Intermediate Hamiltonians for the hyperbolic screened Coulomb potential

In the continuum in three dimensions, H = −½∇² + V(r) in atomic units, with V(r) = −0.1/sinh(0.1r). Bound the lowest level E with ℓ = 1, by splitting off a solvable Coulomb Hamiltonian H₀ and projecting the rest on N functions. Errors, in brackets, are relative to the binding energy.

Bounds are rounded outwards (lower ones down, upper ones up), and the Sturmians' κ and Z in the safe direction. Errors come from the printed numbers.

Write H = H₀ + W with W > 0. By Cauchy–Schwarz, W ≥ Σ|i⟩(B⁻¹)ᵢⱼ⟨j| for any N functions, where Bᵢⱼ = ⟨i|1/W|j⟩. Bazley takes H₀'s lowest eigenstates, so the levels are bounded below by those of an N×N matrix, but capped at the first level of H₀ that is left out. Ritz's upper bound uses ⟨i|W|j⟩ in place of B⁻¹. Integrals and eigenvalues are enclosed in interval arithmetic, and errors are measured from the middle of a validated node count's interval. The tables give that matrix's lowest eigenvalue, the cap, and the resulting bounds.

For ℓ = 1, −0.117161335 < E < −0.117161334, and the next level is between −0.039354 and −0.039353. The base potential −1.05/r leaves W = 1.05/r − 0.1/sinh(0.1r). H₀'s levels begin −441/3200, −49/800 and −441/12800, and its first two reduced radial functions are r²e^(−21r/40) and (1 − 7r/40)r²e^(−7r/20). In the first, ⟨1/W⟩ ≈ 49.9887, whose inverse 0.0200045 replaces ⟨W⟩ ≈ 0.0207309. For N = 2, with normalized functions, B ≈ [[49.98869, −1.363943], [−1.363943, 46.20388]] and B⁻¹ ≈ [[0.0200207, 0.000591012], [0.000591012, 0.0216607]].
N | matrix's lowest | cap | lower | Ritz | lower, next level
1 | −0.117808 | −49/800 | −0.11781 (0.55%) | −0.117081 (0.069%) | −0.0613 (56%)
2 | −0.117796 | −441/12800 | −0.11780 (0.55%) | −0.117091 (0.060%) | −0.03959 (0.60%)
3 | −0.117785 | −0.02205 | −0.11779 (0.54%) | −0.117097 (0.055%) | −0.03958 (0.58%)
4 | −0.117778 | −49/3200 | −0.11778 (0.53%) | −0.117099 (0.053%) | −0.03957 (0.55%)
6 | −0.117771 | −441/51200 | −0.11778 (0.53%) | −0.117102 (0.051%) | −0.03957 (0.55%)

The deeper base −3.8/r, tuned for N = 6, has the levels −1.805, −361/450 and −0.45125. In its lowest state, ⟨1/W⟩ ≈ 0.469118, whose inverse 2.13166 replaces ⟨W⟩ ≈ 2.66219. For N = 2, with normalized functions, B ≈ [[0.4691183, −0.1650855], [−0.1650855, 1.164226]] and B⁻¹ ≈ [[2.24361, 0.318141], [0.318141, 0.904052]].
N | matrix's lowest | cap | lower | Ritz | lower, next level
1 | 0.3267 | −361/450 | −0.803 (585%) | 0.858 (832%) | −0.803 (1940%)
2 | −0.0897 | −0.45125 | −0.452 (286%) | −0.072 (39%) | −0.452 (1050%)
3 | −0.116827 | −0.2888 | −0.289 (147%) | −0.1155 (1.4%) | −0.289 (634%)
4 | −0.117435 | −361/1800 | −0.201 (72%) | −0.11686 (0.26%) | −0.201 (411%)
6 | −0.117436 | −361/3200 | −0.11744 (0.24%) | −0.11686 (0.26%) | −0.1129 (187%)
The cap sets the lower bound on E at N = 1, 2, 3 and 4.

Bound Coulomb states are not complete, but the Sturmians Sₙ, which are r² e^(−κr) times Laguerre polynomials orthonormal in the weight 1/r, are. With a base −Z/r, they make H₀ + ½κ² diagonal, with entries κ(n + 2) − Z for n = 0, 1, …. Projecting W on Sₙ/r then proves E ≥ −½κ² if that diagonal plus B⁻¹ is positive, and no omitted entry is negative. Any Z ≥ 1 keeps W positive, and Z is taken about as large as the omitted entries allow. The Ritz column uses its own κ, at which −½κ² is its result. For N = 1, κ = 0.484086 and Z = 1.45 give the entries −0.481828 and 0.002258, and B⁻¹ ≈ 0.48182829 lifts the first to 2.9×10⁻⁷. For N = 2, κ = 0.48406981 and Z = 1.93 give the entries −0.96186038, −0.47779057 and 0.00627924. Then B ≈ [[1.03867123074, 0.0328004891836], [0.0328004891836, 0.995919683059]], and the sum [[0.00191055426, −0.0317416742], [−0.0317416742, 0.527351872]] has determinant 4.8×10⁻¹⁰.
N | κ | Z | lower | Sturmian Ritz | time
1 | 0.484086 | 1.45 | −0.1171697 (0.0071%) | −0.11664 (0.44%) | 0.3 s
2 | 0.48406981 | 1.93 | −0.11716180 (0.00040%) | −0.1171555 (0.0050%) | 0.6 s
From below, one Sturmian beats the best result with six bound states.